Moment hierarchy for the spin-1/2 Heisenberg model on the line graph of the quartz net, J = (1, 1, 0.2)

Spins 1/2 sit on the infinite line graph of the quartz net (a site on each of its bonds, with two sites joined if those bonds meet). Its 3D cell has six sites (A1 to A6), and A6(1,0,1) is A6 shifted by (1,0,1) cells. Each cell's 18 bonds form three symmetry classes:
class 1, J₁ = 1: A1–A5, A1–A6(1,0,1), A2–A3, A2–A4, A3–A4(0,0,−1), A5–A6(1,0,0) (making chains)
class 2, J₂ = 1: A1–A4, A1–A4(1,1,0), A2–A5, A2–A5(−1,0,0), A3–A6, A3–A6(0,−1,0) (making chains)
class 3, J₃ = 0.2: A1–A2, A1–A3(1,1,1), A2–A6, A3–A5(−1,0,0), A4–A5, A4–A6(0,−1,1) (making chains)
H = Σ J Sᵢ·Sⱼ counts each bond once, with ħ = 1. Bound the ground-state energy per site, e.

Bounds and proved ranges are rounded outwards (lower ends down, upper ends up), and a tiny safety margin can shift even round values. Gaps and percentages come from the printed numbers.

Let c₁, c₂, c₃ be the means of ⟨S·S⟩ over each class. Then e = c₁ + c₂ + 0.2 c₃. Squares give a first bound. Their four-spin terms cancel by S×S = iS, and an unbonded pair is given its extreme S·S.
Let S be A1's spin, and L₁ the sum over A5, A6(1,0,1), L₂ the sum over A4, A4(1,1,0) and L₃ the sum over A2, A3(1,1,1). For U = −3S − 0.5 L₁ − 0.5 L₂ + iS×(L₁ + L₂) and V = 1.5 + S·(L₁ + L₂),
  0 ≤ U†·U + V² = 9 + 10S·L₁ + 10S·L₂ + L₁² + 2L₁·L₂ + L₂².
On average S·L₁ = 2c₁, S·L₂ = 2c₂, L₁² ≤ 2, L₁·L₂ ≤ 0.5 + 2c₃ and L₂² ≤ 2, so 20c₁ + 20c₂ + 4c₃ ≥ −14.
Multiplying by 0.05 gives e ≥ −0.7000.

Any state bounds e from above. These repeat a unit along the given cell vectors, perhaps with commuting or disjoint gates on top, so that interval arithmetic can evaluate them on the infinite lattice.
optimized unit | repeated by | e ≤
twelve unentangled spins | (1,0,0) (0,1,0) (0,0,2) | −0.45 + 10⁻⁶
twelve spins with 36 commuting gates exp(−iθSᶻSᶻ), one a bond, in local axes | (1,0,0) (0,1,0) (0,0,2) | −0.5966
one 14-site and one 10-site cluster | (1,2,0) (1,0,0) (0,0,2) | −0.5549
one 12-site cluster joined by three 4-site gates | (1,0,0) (0,1,0) (0,0,2) | −0.6140

The matrix ⟨P†Q⟩ over any list of operators is positive semidefinite in every state. A ground state averaged over symmetries keeps its energy, so entries can be equated under translations and 12 point operations, and many vanish or coincide by spin symmetries and time reversal. Optimizing over the remaining entries, or moments, is a semidefinite program, whose dual certificate is verified in interval arithmetic. The list is centred on A1, with 1 included, and reach is the sum of an operator's sites' distances from the centre, in bonds. For example, with A1, A5, A4 as sites 0 to 2, the matrix's real part, summed over components, includes
P \ Q | S₀ | S₁ | S₂ | iS₀×S₁ | iS₀×S₂
S₀ | 3/4 | c₁ | c₂ | −c₁ | −c₂
S₁ | c₁ | 3/4 | c₃ | c₁ | 0
S₂ | c₂ | c₃ | 3/4 | 0 | c₂
iS₀×S₁ | −c₁ | c₁ | 0 | 3/8 − (1/2)c₁ | (1/2)c₃
iS₀×S₂ | −c₂ | 0 | c₂ | (1/2)c₃ | 3/8 − (1/2)c₂

rung | operators added (how many) | moments | e ≥ | relative gap to −0.6140 | uncertified c₁, c₂, c₃ | seconds
1 | Sᵢ to reach 1 (7) | 9 | −1.3501 | 120% | −0.750, −0.750, 0.750 | <0.1
2 | Sᵢ to reach 2 (25) | 59 | −1.3501 | 120% | −0.750, −0.750, 0.750 | <0.1
3 | Sᵢ·Sⱼ on bonds to reach 3 (30) | 167 | −0.7931 | 29% | −0.421, −0.421, 0.250 | <0.1
4 | Sᵢ×Sⱼ on bonds to reach 4 (48) | 619 | −0.6691 | 9.0% | −0.354, −0.355, 0.203 | 0.2
5 | rank-2 SᵢSⱼ on bonds to reach 3 (30) | 619 | −0.6691 | 9.0% | −0.354, −0.355, 0.203 | 0.2
6 | products of spins two steps apart to reach 2 (81) | 1380 | −0.6591 | 7.3% | −0.349, −0.349, 0.195 | 1
7 | three-spin products to reach 2 (60) | 1380 | −0.6527 | 6.3% | −0.346, −0.346, 0.201 | 2
8 | Sᵢ to reach 3 (76); Sᵢ·Sⱼ on bonds to reach 5 (102); rank-2 SᵢSⱼ on bonds to reach 4 (48); three-spin products to reach 3 (140) | 3999 | −0.6433 | 4.8% | −0.341, −0.341, 0.198 | 22
Rank 2 is the symmetric traceless part of the tensor product, and pairs two steps apart get all three products. Three-spin products live on connected triples, as Sᵢ(Sⱼ·Sₖ) and Sᵢ·(Sⱼ×Sₖ). The levels of a three-arm star require c₁ + 2c₂ ≥ −1.25, but rungs 1, 2 and 3 have −2.250, −2.250 and −1.263. Rung 4 has −1.064.

Starting from rung 7's −0.6527, each group of operators is either dropped or extended by one shell, and the extensions' gains were used to choose rung 8:
operators | e ≥ if dropped | next reach (how many) | moments | e ≥ if extended
Sᵢ | −0.6661 | 3 (76) | 2167 | −0.6473
Sᵢ·Sⱼ on bonds | −0.6531 | 4 (48) | 1636 | −0.6525
Sᵢ×Sⱼ on bonds | −0.6652 | 5 (102) | 2924 | −0.6466
rank-2 SᵢSⱼ on bonds | −0.6527 | 4 (48) | 1636 | −0.6527
products of spins two steps apart | −0.6581 | not run | – | –
three-spin products | −0.6591 | 3 (140) | 1598 | −0.6481
Dropping Sᵢ costs most, 0.0134 or 35% of that rung's gap. Of the extensions that were run, that of Sᵢ×Sⱼ on bonds gains most, 0.0061 or 16% of that rung's gap. Adding Sᵢ·Sⱼ on bonds gained 0.557 at first, but only 0.0004 of that is lost by dropping them now.

Rung 8 raises the −0.7000 worked out above to −0.6433, with a separate certificate that isn't printed. So −0.6433 ≤ e ≤ −0.6140, which is 0.1640 to 0.1933 below the unentangled state's −0.45. Diagonalizing 18 sites with periods (1,1,−1) (1,0,1) (0,1,1) gives an uncertified −0.5661, which the upper bound rules out for the infinite lattice. Minimizing and maximizing a mean under rung 7 and e ≤ −0.6140 bounds it too.
symmetry-averaged mean | rung 8, uncertified | best trial state | proved range
c₁ | −0.341 | −0.328 | −0.437 to −0.208
c₂ | −0.341 | −0.326 | −0.437 to −0.209
c₃ | 0.198 | 0.201 | 0.102 to 0.242
S·S on A1–A5(0,0,1) (2 steps) | 0.183 | not run | −0.026 to 0.247
S·S on A1–A2(1,0,0) (2 steps) | 0.182 | not run | 0.052 to 0.242
S·S on A1–A2(0,0,1) (3 steps) | −0.186 | not run | −0.374 to 0.098
S·S on A1–A5(0,1,0) (3 steps) | −0.171 | not run | not run
S·S on A1–A4(0,1,0) (4 steps) | −0.161 | not run | not run

At other values of J₃, rung 7 and a state with commuting gates, its repeating unit and angles chosen afresh for each row, give these bounds, beside the rung's uncertified means:
J₃ | e ≥ | e ≤ | relative gap | c₁ | c₂ | c₃ | S·S on A1–A5(0,0,1)
−0.4 | −0.7798 | −0.7268 | 7.3% | −0.35 | −0.35 | 0.22 | 0.21
−0.2 | −0.7362 | −0.6829 | 7.8% | −0.35 | −0.35 | 0.22 | 0.20
0 | −0.6938 | −0.6394 | 8.5% | −0.35 | −0.35 | 0.21 | 0.20
0.4 | −0.6138 | −0.5544 | 11% | −0.34 | −0.34 | 0.19 | 0.18
0.6 | −0.5786 | −0.5131 | 13% | −0.34 | −0.34 | 0.16 | 0.15
1 | −0.5611 | −0.4331 | 30% | −0.19 | −0.19 | −0.19 | 0.04